CF¹³⁺ at a bond length of 0.3: a two-sided bound from Temple's inequality, with a James–Coolidge function

Electrons 1 and 2 move around two fixed nuclei on the z axis: A, of charge 9, at z = −0.15, and B, of charge 6, at z = 0.15. Electron 1's distances from them are a₁ and b₁, electron 2's are a₂ and b₂, u is the distance between the electrons, and ∇ acts on the coordinates of both. E is the ground-state energy. In atomic units, without the constant Coulomb energy between A and B,
  H = −∇²/2 + V, with V = −9/a₁ − 9/a₂ − 6/b₁ − 6/b₂ + 1/u.
The task is to bound E from both sides, without a basis set. Proved bounds are rounded outwards at each step, starting from unrounded values, and the window comes from the printed bounds.

Use the prolate spheroidal coordinates λ₁ = (a₁ + b₁)/0.3 and μ₁ = (a₁ − b₁)/0.3, let p₁ = λ₁² − μ₁², and likewise for electron 2, so that V = 1/u − 100λ₁/p₁ − 100λ₂/p₂ + 20μ₁/p₁ + 20μ₂/p₂. The ground state is unique and positive, so it is a function of λ₁, μ₁, λ₂, μ₂ and u that is symmetric in 1 and 2. With Δ = ∇²,
  |∇λ₁|² = 400(λ₁² − 1)/(9p₁), |∇μ₁|² = 400(1 − μ₁²)/(9p₁), |∇u|² = 2, Δλ₁ = 800λ₁/(9p₁), Δμ₁ = −800μ₁/(9p₁), Δu = 4/u,
  ∇λ₁·∇u = (λ₁(p₁ − λ₂² − μ₂² + 400u²/9) + 2λ₂μ₁μ₂)/(2up₁),
  ∇μ₁·∇u = −(μ₁(−p₁ − λ₂² − μ₂² + 400u²/9) + 2λ₁λ₂μ₂)/(2up₁),
and likewise with 1 and 2 exchanged. The other products of gradients are 0.

Let E₁ be the next level among states of this form. On these states (H − E)(H − E₁) ≥ 0, as no level lies between. For a trial state with mean ⟨H⟩ < E₁ and variance σ² = ⟨H²⟩ − ⟨H⟩², that gives
  ⟨H⟩ − σ²/(E₁ − ⟨H⟩) ≤ E ≤ ⟨H⟩ (Temple's inequality).
E₁ may be replaced by a proved lower bound that is still above ⟨H⟩, but not by a variational estimate, which is too high. So first bound E₁ from below.

Leaving out the repulsion can only lower each level, and leaves sums of two orbital energies. The two orbitals have opposite angular momenta about the axis, and a larger angular momentum costs more. The lowest such state of this form is 1σ², and every other is at least as high as 1σ2σ or 1π².

To bound the orbital energies from below, let T = (k² − ∇²)/2 for one electron, and let −U be its attraction to the nuclei. By the Birman–Schwinger principle, it has as many levels below −k²/2 as kT⁻¹U has eigenvalues above k. For one nucleus of charge Z, that operator's eigenvalues are Z/n, and its eigenfunctions are the Sturmians of shell n, which are hydrogen-like orbitals that all have the exponent k. Keep the shells n ≤ N on each nucleus, and raise its other eigenvalues to Z/(N + 1). The result is the constant 15/(N + 1) plus an operator of finite rank, whose eigenvalues come from the Sturmians' overlaps, such as (1 + kR) exp(−kR) for two 1s Sturmians a distance R apart. Solving for k, separately for each parity in x and y, gives these lower bounds:
  orbital | N = 1 | N = 2 | N = 3
  1σ | −73.57 | −65.44 | −63.62
  2σ | −52.33 | −40.95 | −38.47
  1π | −28.14 | −24.38 | −23.87
Those for N = 3 were verified in interval arithmetic. They give −102.09 for 1σ2σ and −47.74 for 1π², which proves E₁ ≥ −102.09.

Now take ψ = P exp(−S), with P a polynomial and S = α(λ₁ + λ₂) + β(μ₁ + μ₂). Then
  Hψ = (WP + ∇S·∇P − ΔP/2) exp(−S), with W = V + ΔS/2 − |∇S|²/2.
If every term of P has a factor 1 + u/2 or u², the pole 1/u cancels. The variance is the mean square of Hψ/ψ − ⟨H⟩, the deviation of the local energy. The tables of regions show where that is large, but do not steer the search. Each round screens the unused terms in a fixed list of 46, with rough integrals and exponents. It shortlists the three that look best and, at random, up to three that look poorer, optimizes these more accurately, and keeps whichever gives the least σ². From round 4 on, it also keeps the runner-up, not counting near-ties, if that cuts σ² by a further 12% or so. For each state that is kept, P is optimized again after S is rounded. These rounds are only computed, and the last state is then treated rigorously.

Start with S = 1.5(λ₁ + λ₂) + 1.2(μ₁ + μ₂) and P = 1 + u/2.
Then ⟨H⟩ ≈ −116.7 and σ² ≈ 120. Temple's correction is about 120/15 ≈ 8.0.

Round 1. Of five regions, which may overlap, these have the largest shares of the variance:
  region | probability | share of σ² | mean deviation there
  an electron within 0.05 of a nucleus | 12% | 50% | within ±0.5
  μ₁μ₂ > 0.4 | 36% | 10% | 3
  μ₁μ₂ < −0.4 | 3% | 46% | −29
With the parameters that minimize σ² for each shortlisted term:
  term | its coefficient | ⟨H⟩ | σ²
  (1 + u/2)(λ₁μ₂² + λ₂μ₁²) | 0.23 | −118.82 | 68.7
  (1 + u/2)(λ₁²λ₂ + λ₁λ₂²) | no gain (meaning under about 1%)
  (1 + u/2)(μ₁² + μ₂²) | 0.50 | −118.98 | 26.1
  u²(λ₁² + λ₂²) | −0.029 | −116.69 | 121
  (1 + u/2)(λ₁μ₁² + λ₂μ₂²) | 0.34 | −118.58 | 75.9
  (1 + u/2)(λ₁²μ₂ + λ₂²μ₁) | no gain
Keep (1 + u/2)(μ₁² + μ₂²). Rounded, S = 1.54(λ₁ + λ₂) + 0.57(μ₁ + μ₂) and P = (1 + u/2)(1 + 0.5(μ₁² + μ₂²)).
Then ⟨H⟩ ≈ −118.97 and σ² ≈ 26. Temple's correction is about 26/17 ≈ 1.5.

Round 2. Of five regions, which may overlap, these have the largest shares of the variance:
  region | probability | share of σ² | mean deviation there
  an electron within 0.05 of a nucleus | 11% | 47% | −1
  μ₁μ₂ > 0.4 | 22% | 24% | −2
  μ₁μ₂ < −0.4 | 9% | 27% | −2
With the parameters that minimize σ² for each shortlisted term:
  term | its coefficient | ⟨H⟩ | σ²
  u²(λ₁²μ₁ + λ₂²μ₂) | 0.056 | −118.98 | 25.1
  u²(μ₁³ + μ₂³) | 0.69 | −119.03 | 19.2
  u²(μ₁²μ₂ + μ₁μ₂²) | −0.29 | −118.98 | 25.8
  (1 + u/2)(μ₁³ + μ₂³) | 0.10 | −119.03 | 18.0
  (1 + u/2)(μ₁²μ₂ + μ₁μ₂²) | −0.10 | −119.01 | 20.3
  λ₁λ₂(1 + u/2) | no gain
Keep (1 + u/2)(μ₁³ + μ₂³). Rounded, S = 1.54(λ₁ + λ₂) + 0.66(μ₁ + μ₂) and P = (1 + u/2)(1 + 0.53(μ₁² + μ₂²) + 0.1(μ₁³ + μ₂³)).
Then ⟨H⟩ ≈ −119.03 and σ² ≈ 18. Temple's correction is about 18/17 ≈ 1.1.

Round 3. Of five regions, which may overlap, these have the largest shares of the variance:
  region | probability | share of σ² | mean deviation there
  an electron within 0.05 of a nucleus | 11% | 47% | within ±0.5
  μ₁μ₂ > 0.4 | 24% | 35% | −1
  μ₁μ₂ < −0.4 | 9% | 23% | −1
With the parameters that minimize σ² for each shortlisted term:
  term | its coefficient | ⟨H⟩ | σ²
  μ₁μ₂(1 + u/2) | 0.042 | −119.03 | 17.7
  μ₁μ₂u³ | −0.94 | −119.03 | 17.4
  (1 + u/2)(μ₁²μ₂ + μ₁μ₂²) | −0.071 | −119.04 | 15.0
  u²(μ₁ + μ₂) | 0.50 | −119.05 | 15.6
One more, within 2% of the best, is left out of the table.
Keep (1 + u/2)(μ₁²μ₂ + μ₁μ₂²). Rounded, S = 1.54(λ₁ + λ₂) + 0.63(μ₁ + μ₂) and P = (1 + u/2)(1 + 0.5(μ₁² + μ₂²) + 0.08(μ₁³ + μ₂³) − 0.07(μ₁²μ₂ + μ₁μ₂²)).
Then ⟨H⟩ ≈ −119.04 and σ² ≈ 15. Temple's correction is about 15/17 ≈ 0.88.

Round 4. Of five regions, which may overlap, these have the largest shares of the variance:
  region | probability | share of σ² | mean deviation there
  an electron within 0.05 of a nucleus | 11% | 48% | −1
  μ₁μ₂ > 0.4 | 24% | 29% | within ±0.05
  μ₁μ₂ < −0.4 | 9% | 31% | −2
With the parameters that minimize σ² for each shortlisted term:
  term | its coefficient | ⟨H⟩ | σ²
  (1 + u/2)(λ₁²λ₂ + λ₁λ₂²) | no gain
  (1 + u/2)(λ₁³ + λ₂³) | −0.0026 | −119.05 | 14.5
  u²(λ₁ + λ₂) | −0.12 | −119.06 | 13.1
  u² | −0.58 | −119.06 | 12.6
  μ₁μ₂u² | −0.76 | −119.04 | 13.6
Keep u². Rounded, S = 1.52(λ₁ + λ₂) + 0.63(μ₁ + μ₂) and P = (1 + u/2)(1 + 0.5(μ₁² + μ₂²) + 0.08(μ₁³ + μ₂³) − 0.07(μ₁²μ₂ + μ₁μ₂²)) − 0.6u².
Then ⟨H⟩ ≈ −119.06 and σ² ≈ 13. Temple's correction is about 13/17 ≈ 0.76.

Round 5. Of five regions, which may overlap, these have the largest shares of the variance:
  region | probability | share of σ² | mean deviation there
  an electron within 0.05 of a nucleus | 12% | 56% | −1
  μ₁μ₂ > 0.4 | 25% | 30% | 0.9
  μ₁μ₂ < −0.4 | 8% | 36% | −3
With the parameters that minimize σ² for each shortlisted term:
  term | its coefficient | ⟨H⟩ | σ²
  (1 + u/2)(λ₁μ₁² + λ₂μ₂²) | −0.055 | −119.06 | 11.8
  μ₁μ₂u² | −0.75 | −119.07 | 11.1
  u²(μ₁ + μ₂) | no gain
  μ₁μ₂(1 + u/2) | −0.11 | −119.06 | 11.6
Keep μ₁μ₂u². Rounded, S = 1.52(λ₁ + λ₂) + 0.63(μ₁ + μ₂) and P = (1 + u/2)(1 + 0.5(μ₁² + μ₂²) + 0.08(μ₁³ + μ₂³) − 0.07(μ₁²μ₂ + μ₁μ₂²)) − 0.6u² − 0.7μ₁μ₂u².
Then ⟨H⟩ ≈ −119.07 and σ² ≈ 11. Temple's correction is about 11/17 ≈ 0.65.

Round 6. With the parameters that minimize σ² for each shortlisted term:
  term | its coefficient | ⟨H⟩ | σ²
  u²(λ₁λ₂μ₁ + λ₁λ₂μ₂) | no gain
  u²(λ₁μ₁μ₂ + λ₂μ₁μ₂) | 0.44 | −119.07 | 9.97
  (1 + u/2)(λ₁μ₂ + λ₂μ₁) | −0.030 | −119.07 | 10.5
  (1 + u/2)(λ₁μ₁μ₂ + λ₂μ₁μ₂) | no gain
  (1 + u/2)(λ₁μ₁² + λ₂μ₂²) | −0.054 | −119.07 | 10.3
  (1 + u/2)(λ₁² + λ₂²) | no gain
Keep u²(λ₁μ₁μ₂ + λ₂μ₁μ₂). Rounded, S = 1.52(λ₁ + λ₂) + 0.63(μ₁ + μ₂) and P = (1 + u/2)(1 + 0.5(μ₁² + μ₂²) + 0.07(μ₁³ + μ₂³) − 0.07(μ₁²μ₂ + μ₁μ₂²)) − 0.6u² − 2.4μ₁μ₂u² + 0.4u²(λ₁μ₁μ₂ + λ₂μ₁μ₂).
Then ⟨H⟩ ≈ −119.07 and σ² ≈ 10. Temple's correction is about 10/17 ≈ 0.59.

Round 7. Of five regions, which may overlap, these have the largest shares of the variance:
  region | probability | share of σ² | mean deviation there
  an electron within 0.05 of a nucleus | 12% | 47% | within ±0.5
  μ₁μ₂ > 0.4 | 24% | 27% | 0.9
  μ₁μ₂ < −0.4 | 9% | 27% | within ±0.5
With the parameters that minimize σ² for each shortlisted term:
  term | its coefficient | ⟨H⟩ | σ²
  (1 + u/2)(λ₁μ₁² + λ₂μ₂²) | −0.050 | −119.08 | 9.27
  u³(λ₁μ₂ + λ₂μ₁) | no gain
  (1 + u/2)(λ₁μ₂ + λ₂μ₁) | −0.028 | −119.07 | 9.47
  u⁴(μ₁ + μ₂) | no gain
One more, within 2% of the best, is left out of the table.
Keep (1 + u/2)(λ₁μ₁² + λ₂μ₂²). Rounded, S = 1.5(λ₁ + λ₂) + 0.63(μ₁ + μ₂) and P = (1 + u/2)(1 + 0.54(μ₁² + μ₂²) + 0.08(μ₁³ + μ₂³) − 0.07(μ₁²μ₂ + μ₁μ₂²) − 0.05(λ₁μ₁² + λ₂μ₂²)) − 0.6u² − 2μ₁μ₂u² + 0.4u²(λ₁μ₁μ₂ + λ₂μ₁μ₂).
Then ⟨H⟩ ≈ −119.07 and σ² ≈ 9.6. Temple's correction is about 9.6/17 ≈ 0.56.

Round 8. With the parameters that minimize σ² for each shortlisted term:
  term | its coefficient | ⟨H⟩ | σ²
  (1 + u/2)(λ₁μ₁ + λ₂μ₂) | −0.030 | −119.06 | 8.87
  u³(μ₁²μ₂ + μ₁μ₂²) | no gain
Two more, within 2% of the best, are left out of the table.
Keep (1 + u/2)(λ₁μ₁ + λ₂μ₂). Rounded, S = 1.5(λ₁ + λ₂) + 0.6(μ₁ + μ₂) and P = (1 + u/2)(1 + 0.56(μ₁² + μ₂²) + 0.06(μ₁³ + μ₂³) − 0.09(μ₁²μ₂ + μ₁μ₂²) − 0.08(λ₁μ₁² + λ₂μ₂²) − 0.03(λ₁μ₁ + λ₂μ₂)) − 0.6u² − 2μ₁μ₂u² + 0.35u²(λ₁μ₁μ₂ + λ₂μ₁μ₂).
Then ⟨H⟩ ≈ −119.07 and σ² ≈ 9.1. Temple's correction is about 9.1/17 ≈ 0.54.
In one more round, the best shortlisted term cuts σ² by less than 4%, so stop here.

For the last state kept, Neumann's expansion of 1/u reduces the integrals to one dimension, where they were enclosed in interval arithmetic. One term of (Hψ)² has a factor 1/u², which that expansion can't treat. It is the square of a vector's component along the line between the electrons, and where they are close it was bounded by the whole vector's square, which adds a little to the variance. The result is ⟨H⟩ ≈ −119.0653 and σ² ≤ 9.13. Temple's correction is at most 9.13/16.9 ≤ 0.541, which proves −119.607 ≤ E ≤ −119.065, a window of 0.54.